Stability against breakup of charges (−2, −2, −2, +3, +3) of masses (2, 2, 1.5, 1, 1)

Five point charges move in continuous three-dimensional space, with H = Σ pᵢ²/2mᵢ + Σᵢ<ⱼ qᵢqⱼ/rᵢⱼ and ħ = 1. Particles 1 to 5 have charges −2, −2, −2, +3, +3 and masses 2, 2, 1.5, 1, 1. E is the bottom of the spectrum, at zero total momentum, with identical particles symmetric in space. Labels such as 14 name groups of particles. Is there a bound state, and by how much?

All bounds are rounded outwards (lower ones down, upper ones up). Percentages come from the printed numbers and, except the first trial function's, are rounded down.

By the HVZ theorem the continuum starts at the lowest breakup into two fragments. A trial energy proves binding only against lower bounds on those. A fragment with no attraction counts as 0, and a pair with attraction −g/r and ν = 1/mᵢ + 1/mⱼ has −g²/(2ν). Triples are bounded below by a verified local energy (Barta) or by their pairs, and quadruples by a splitting into triples. Upper bounds come from Gaussians or from their own breakups. Rounded outwards:
14, 15, 24, 25: g = 6, ν = 1.5, energy −12
34, 35: g = 6, ν = 5/3, energy −10.8
124, 125: [−16.034, −15.996], at least 33% below its pair 14
134, 135, 234, 235: [−15.200, −15.162], at least 26% below its pair 14
145, 245: [−12.019, −12.000], not shown to be below its pair 14
345: [−10.814, −10.800], not shown to be below its pair 34
1234, 1235: [−17.648, −15.996]
1245: [−27.810, −24.000]
1345, 2345: [−26.086, −22.800]

The breakups, up to symmetry, are:
fragments | their charges | energy
134 + 25 | −1, +1 | [−27.200, −27.162]
124 + 35 | −1, +1 | [−26.834, −26.796]
1245 + 3 | +2, −2 | [−27.810, −24.000]
1345 + 2 | +2, −2 | [−26.086, −22.800]
1234 + 5 | −3, +3 | [−17.648, −15.996]
145 + 23 | +4, −4 | [−12.019, −12.000]
345 + 12 | +4, −4 | [−10.814, −10.800]
123 + 45 | −6, +6 | 0
The threshold is in [−27.810, −27.162]. If the lowest breakup has oppositely charged fragments, their 1/r tail binds them. Here every breakup is of that type. So the system is bound whatever a trial function gives.

A first trial function is exp(−Σ aᵢⱼrᵢⱼ²), with a₁₄ = a₁₅ = a₂₄ = a₂₅ = 1.6, a₃₄ = a₃₅ = 1.2 and the rest zero. Its kinetic energy is (3/2)Σaν ≈ (3/2)(4 × 1.6 × 1.5 + 2 × 1.2 × 5/3) ≈ 20.4. Each ⟨1/r⟩ is √(8/(πΩ)), where Ω is the pair's resistance in a network of conductances aᵢⱼ: Ω₁₂ = 0.6250, Ω₁₃ = Ω₂₃ = 0.7292, Ω₁₄ = Ω₁₅ = Ω₂₄ = Ω₂₅ = 0.4261, Ω₃₄ = Ω₃₅ = 0.5303, Ω₄₅ = 0.4545. The potential energy is 4 × 2.019 + 8 × 1.869 − 24 × 2.445 − 12 × 2.191 + 9 × 2.367 ≈ −40.6. The total, about −20.2, is 27% short of −27.810.

Sums of such Gaussians, symmetrized and with every aᵢⱼ locally optimized as a random search adds terms, under a growing cap on their widths, give in ball arithmetic the upper bounds U. Margins are relative, and rounded down.
Gaussians | U | margin below −27.810 | below −27.162 (no proof) | seconds
1 | −25.5 | −8.31% | −6.12% | 0.03
4 | −29.3 | 5.35% | 7.87% | 0.2
12 | −30.6 | 10.0% | 12.6% | 0.8
35 | −31.040 | 11.6% | 14.2% | 2.5
100 | −31.119 | 11.8% | 14.5% | 7.9
300 | −31.131 | 11.9% | 14.6% | 41

U first passes −27.810 with four Gaussians. The system is bound, by at least 3.32. A separate splitting of H into triples gives E ≥ −41.53, so the binding energy is at most 14.4.

In the last trial state (⟨1/r⟩ is rounded so as to raise the energy, and ⟨r⟩ is uncertified):
pairs | qᵢqⱼ | ⟨1/r⟩ | ⟨r⟩ | ⟨r⟩ of the pair alone
12 | +4 | 2.1229 | 0.601 | –
13, 23 | +4 | 1.9998 | 0.639 | –
14, 15, 24, 25 | −6 | 2.9830 | 0.512 | 0.375
34, 35 | −6 | 2.7048 | 0.555 | 0.417
45 | +9 | 1.9223 | 0.653 | –